Order of two Bloch levels at M in a tetragonal lattice with space group P4/nmm

A particle in the infinite continuum has H = −∇² + V, with

V = −0.2 C₁ + 0.2 C₂
C₁ = sin x sin z + sin y sin z
C₂ = sin x sin y cos z

The coordinates are the phases bᵢ·r of the cell's reciprocal basis, so ∇² = ∂x² + ∂y² + 0.75∂z², with energies in units of ħ²b₁²/2m. Reciprocal vectors G = (h, j, l) have integer entries, and |G|² = h² + j² + 0.75l².

At Bloch vector k = (1/2, 1/2, 0), sector A is even under (x, y, z) → (−x + π, y, z) and (−y, −x, −z). Sector B is even under (−y + π, −x + π, z), and odd under (−x + π, y, z). Bound their lowest levels, E_A and E_B, and Δ = E_B − E_A.

Bounds are rounded outwards (lower ones down, upper ones up), and each term in a sum's upper bound is rounded up. Percentages, and bounds on Δ for this V, come from the printed numbers.

Term by term V ≥ −(0.2×2 + 0.2×1) = −0.6, and subdividing the cell proves V ≥ v = −0.448.

Sector A has symmetrized waves of kinetic energy 0.5, 1.25, 2.5, …, of which five are needed.

function | kinetic energy t | mean square
f₁ = cos(x/2 + y/2) + sin(x/2 − y/2) | 0.5 | 1
f₂ = cos(x/2 + y/2) cos z + sin(x/2 − y/2) cos z | 1.25 | 1/2
f₃ = [sin(3x/2 + y/2) − cos(3x/2 − y/2) + sin(x/2 + 3y/2) + cos(x/2 − 3y/2)] sin z | 3.25 | 1
f₄ = [sin(3x/2 + y/2) − cos(3x/2 − y/2) − sin(x/2 + 3y/2) − cos(x/2 − 3y/2)] cos z | 3.25 | 1
f₅ = cos(3x/2 + 3y/2) cos z − sin(3x/2 − 3y/2) cos z | 5.25 | 1/2

C₁f₁ = (1/2) f₃
C₂f₁ = −(1/4) f₂ − (1/4) f₄ − (1/4) f₅
Vf₁ = −0.05 f₂ − 0.1 f₃ − 0.05 f₄ − 0.05 f₅

So f₁ has energy θ = 0.5, and squared couplings (after normalization) w₂ = 0.05²/2 = 0.00125, w₃ = 0.1² = 0.01, w₄ = 0.05² = 0.0025 and w₅ = 0.05²/2 = 0.00125. Orthogonal to f₁, H ≥ t + v ≥ 1.25 − 0.448 = 0.802. By the Schur complement, any E below 0.802 with Σ w/(t + v − E) ≤ θ − E is a lower bound. At E = 0.4902 the sum is 0.00125/0.3118 + 0.0125/2.3118 + 0.00125/4.3118 ≤ 0.00401 + 0.00541 + 0.00029 = 0.00971, and θ − E = 0.0098, so E_A ≥ 0.4902. Temple's inequality, with variance Σw = 0.015 and the second level at least 0.802, gives 0.5 − 0.015/0.302 ≥ 0.4503. V averages 0 in f₃, so f₁ + u f₃ has energy (0.5 − 0.2 u + 3.25 u²)/(1 + u²), and u = 0.036 gives E_A ≤ 0.4964.

Sector B starts at t = 0.5, 1.25, 1.25, …, of which six are needed.

function | t | mean square
g₁ = sin(x/2 + y/2) − cos(x/2 − y/2) | 0.5 | 1
g₂ = sin(x/2 + y/2) sin z − cos(x/2 − y/2) sin z | 1.25 | 1/2
g₃ = sin(x/2 + y/2) cos z − cos(x/2 − y/2) cos z | 1.25 | 1/2
g₄ = [cos(3x/2 + y/2) + sin(3x/2 − y/2) + cos(x/2 + 3y/2) − sin(x/2 − 3y/2)] cos z | 3.25 | 1
g₅ = [cos(3x/2 + y/2) + sin(3x/2 − y/2) + cos(x/2 + 3y/2) − sin(x/2 − 3y/2)] sin z | 3.25 | 1
g₆ = sin(3x/2 + 3y/2) cos z + cos(3x/2 − 3y/2) cos z | 5.25 | 1/2

C₁g₁ = −g₂ − (1/2) g₅
C₂g₁ = (1/4) g₃ + (1/4) g₄ − (1/4) g₆
Vg₁ = 0.2 g₂ + 0.05 g₃ + 0.05 g₄ + 0.1 g₅ − 0.05 g₆

Here θ = 0.5, and w₂ = 0.2²/2 = 0.02, w₃ = 0.05²/2 = 0.00125, w₄ = 0.05² = 0.0025, w₅ = 0.1² = 0.01 and w₆ = 0.05²/2 = 0.00125. E must stay below 1.25 − 0.448 = 0.802. At E = 0.436 the sum is 0.02125/0.366 + 0.0125/2.366 + 0.00125/4.366 ≤ 0.0581 + 0.0053 + 0.0003 = 0.0637, and θ − E = 0.064, so E_B ≥ 0.436. Temple's inequality, with variance Σw = 0.035, gives 0.5 − 0.035/0.302 ≥ 0.384. V averages 0 in g₂, so g₁ + u g₂ has energy (0.5 + 0.2 u + 0.625 u²)/(1 + 0.5 u²), and u = −0.26 gives E_B ≤ 0.475.

So far −0.0604 ≤ Δ ≤ −0.0152, which already puts B lower. Now let P project on a sector's n functions of least kinetic energy, listed above or not. Ritz's upper bound ignores the rest. Schur's lower bound keeps the couplings to them, but lowers V to −0.448 among them. Aronszajn's lowers W = V + 0.448 ≥ 0 to WP(PWP)⁻¹PW, and also bounds the second level, which Temple's inequality needs.

sector | n | Ritz (upper) | Schur | Aronszajn | Temple | (upper − best lower)/splitting | time
A | 1 | 0.5000 | 0.4902 | 0.4904 | 0.4513 | 37% | 5 ms
A | 3 | 0.4984 | 0.4926 | 0.4927 | 0.4800 | 22% | 4 ms
A | 7 | 0.49382 | 0.49351 | 0.49351 | 0.49209 | 1.2% | 4 ms
A | 16 | 0.49354136 | 0.49354060 | 0.49354060 | 0.49353222 | 0.0029% | 3 ms
A | 36 | 0.49354064 | 0.49354063 | 0.49354063 | 0.49354058 | 3.9×10⁻⁵% | 5 ms
B | 1 | 0.500 | 0.436 | 0.443 | 0.384 | 220% | 5 ms
B | 3 | 0.4727 | 0.4667 | 0.4668 | 0.4540 | 23% | 5 ms
B | 8 | 0.46790 | 0.46754 | 0.46754 | 0.46588 | 1.4% | 14 ms
B | 18 | 0.4675787 | 0.4675723 | 0.4675723 | 0.4675227 | 0.025% | 18 ms
B | 41 | 0.46757273 | 0.46757272 | 0.46757272 | 0.46757265 | 3.9×10⁻⁵% | 21 ms

Hence −0.02596792 ≤ Δ ≤ −0.02596790, and B is lower. Among all the levels at this k (uncertified), E_A is shared by bands 3 and 4 and E_B is shared by bands 1 and 2.

First-order perturbation theory gives Δ = 0, missing the splitting. Second order gives 0.5 − 0.00125/0.75 − 0.0125/2.75 − 0.00125/4.75 ≈ 0.4935247 for A, which is provably too low, by about 0.061% of |Δ|. For B it gives 0.5 − 0.02125/0.75 − 0.0125/2.75 − 0.00125/4.75 ≈ 0.4668581, which is provably too low, by about 2.8% of |Δ|.

By Hellmann–Feynman, ⟨C⟩ is a level's slope in that term's amplitude. Every term has mean 0 in f₁ and g₁. The means in the converged states are uncertified, and the last column is proved.

term | mean in state A | in state B | Δ without the term
C₁ | 0.04 | 0.29 | [−0.000001, 0.000001]
C₂ | −0.03 | −0.03 | [−0.0261, −0.0260]